A one-dimensional complex A₂BC with contact forces

The real line holds two bosons A of mass 3 and charge −1, one particle B of mass 2 and charge −1 and one particle C of mass 1 and charge 4. H = Σpᵢ²/2mᵢ + Σgᵢⱼδ(xᵢ − xⱼ) over six pairs (ħ = 1), with the charges' products g(AA) = 1, g(AB) = 1, g(AC) = −4 and g(BC) = −4. Is A₂BC stable, and where is the bottom E of its spectrum?

Decimal bounds, including those on the margin of stability, are rounded outwards (lower ones down, upper ones up). Percentages come from the printed bounds.

A pair of reduced mass μ has the cusp exp(−κ|x|), with κ = −μg: κ(AA) = −1 × 3/2 = −3/2, κ(AB) = −1 × 6/5 = −6/5, κ(AC) = 4 × 3/4 = 3 and κ(BC) = 4 × 2/3 = 8/3. So AC is bound at −½ × 3 × 4 = −6 and BC is bound at −½ × 8/3 × 4 = −16/3.

Hall–Post: the internal kinetic energy is the sum of the pairs' relative ones with weights (mᵢ + mⱼ)/9, and each weight divides that pair's energy. Dropping the AA and AB repulsion leaves E ≥ −2 × 6/(4/9) − (16/3)/(1/3) = −43.

Barta: E is at least the least Hψ/ψ of any positive ψ. The product ψ of the six cusps cancels every δ, and decays in each gap at the rate a = Σκ of the pairs spanning it. With vᵢ = −∂ᵢ ln ψ/mᵢ, the six orderings up to reflection have
ordering | a | v | Hψ/ψ = −Σ½mv² | probability, rounded to sum to 1
AABC | 3/10, 18/5, 26/3 | −1/10, −11/10, −38/15, 26/3 | −3/200 − 363/200 − 1444/225 − 338/9 = −13741/300 | 0.0090
AACB | 3/10, 18/5, 4/15 | −1/10, −11/10, 10/3, 2/15 | −3/200 − 363/200 − 50/9 − 4/225 = −2221/300 | 0.2939
ABAC | 3/10, 89/30, 26/3 | −1/10, −4/3, −19/10, 26/3 | −3/200 − 16/9 − 1083/200 − 338/9 = −13429/300 | 0.0110
ABCA | 3/10, 89/30, 3/10 | −1/10, −4/3, 8/3, 1/10 | −3/200 − 16/9 − 32/9 − 3/200 = −1609/300 | 0.3170
ACAB | 3/10, 89/30, 4/15 | −1/10, −8/3, 9/10, 2/15 | −3/200 − 32/9 − 243/200 − 4/225 = −1441/300 | 0.3567
BAAC | 4/15, 89/30, 26/3 | −2/15, −9/10, −19/10, 26/3 | −4/225 − 243/200 − 1083/200 − 338/9 = −13261/300 | 0.0124
The least value, in AABC, proves E ≥ −13741/300 ≥ −45.8034. The probabilities go as 1/Πa, and averaging with their unrounded values gives E ≤ −7.0408.

The v need not be a gradient. Squaring ∂ᵢ + mᵢvᵢ proves E ≥ −max Σ½mv² whenever the separation speeds of two neighbours, before and after their exchange, add up to at least −2g: −2 for AA, −2 for AB, 8 for AC and 8 for BC. The optimum rounds to this, with v reversed and negated in mirror images.
ordering | v | Σ½mv²
AABC | 0, −0.48, −1.99, 5.44 | 19.1025
AACB | −0.92, −1.92, 2.47, 3.04 | 19.09125
ABAC | 0, −0.83, −1.32, 5.62 | 19.0947
ABCA | −1.22, −2.59, 1.41, 2.47 | 19.0861
ACAB | −2.51, −1.55, 2.06, 1.43 | 19.0617
BAAC | 0, −0.43, −1.43, 5.61 | 19.08075
In BAAC, for instance, BA has −0.43 − 0.83 = −1.26 with ABAC, AA has 2 × (−1) = −2 and AC has 7.04 + 0.96 = 8 with BACA. Hence E ≥ −19.1025.

For an upper bound, let the rate in a gap depend freely on the two groups that it separates: a = 3.4 for A–ABC, 2.8 for B–A₂C, 6.8 for C–A₂B, 5.7 for A₂–BC and 5.5 for AB–AC.
ordering | probability | v | Σ½mv² | contacts Σga
AABC | 0.0970 | −17/15, −23/30, −0.55, 6.8 | 26.23 | 3.4 + 5.7 − 27.2 = −18.1
AACB | 0.2355 | −17/15, −23/30, 2.9, 1.4 | 8.973 | 3.4 − 22.8 − 11.2 = −30.6
ABAC | 0.1005 | −17/15, −1.05, −13/30, 6.8 | 26.43 | 3.4 + 5.5 − 27.2 = −18.3
ABCA | 0.2010 | −17/15, −1.05, 2.1, 17/15 | 7.161 | 3.4 − 22 − 13.6 = −32.2
ACAB | 0.2440 | −17/15, −2.1, 0.9, 1.4 | 7.307 | −13.6 − 22 + 2.8 = −32.8
BAAC | 0.1220 | −1.4, −0.9, −13/30, 6.8 | 26.58 | 2.8 + 5.5 − 27.2 = −18.9
The unrounded entries give E ≤ −13.8046, and sums of 3, 8 and 24 such functions, with identical particles told apart and then symmetrized, give −14.2836, −14.8196 and −14.9625 (1.0 s).

Against E ≤ −14.9625, relative gaps are 187% for Hall–Post, 206% for Barta and 28% for the unrounded v, whose bound is −19.0865 (10 ms). Dropping the AA repulsion lowers that to −20.211. Dropping the AB repulsion lowers that to −21.304. Uncertified, the optimum's multipliers (and the trial state) give probability 0.156 (0.224) to ACAB, 0.166 (0.218) to AACB and 0.123 (0.178) to ABCA, the trial state's three likeliest orderings, while ⟨δ⟩ is 0.73 (1.61) for AA, 0.72 (1.43) for AB, 3.50 (3.02) for AC and 3.09 (2.58) for BC.

The same bound on the fragments gives thresholds of at least −13.2426 for B + A₂C, at least −12.0959 for A + ABC, −6 for AB + AC, −16/3 for A₂ + BC and 0 for C + A₂B. So A₂BC is stable, by at least 1.7199, or about 11% of |E|.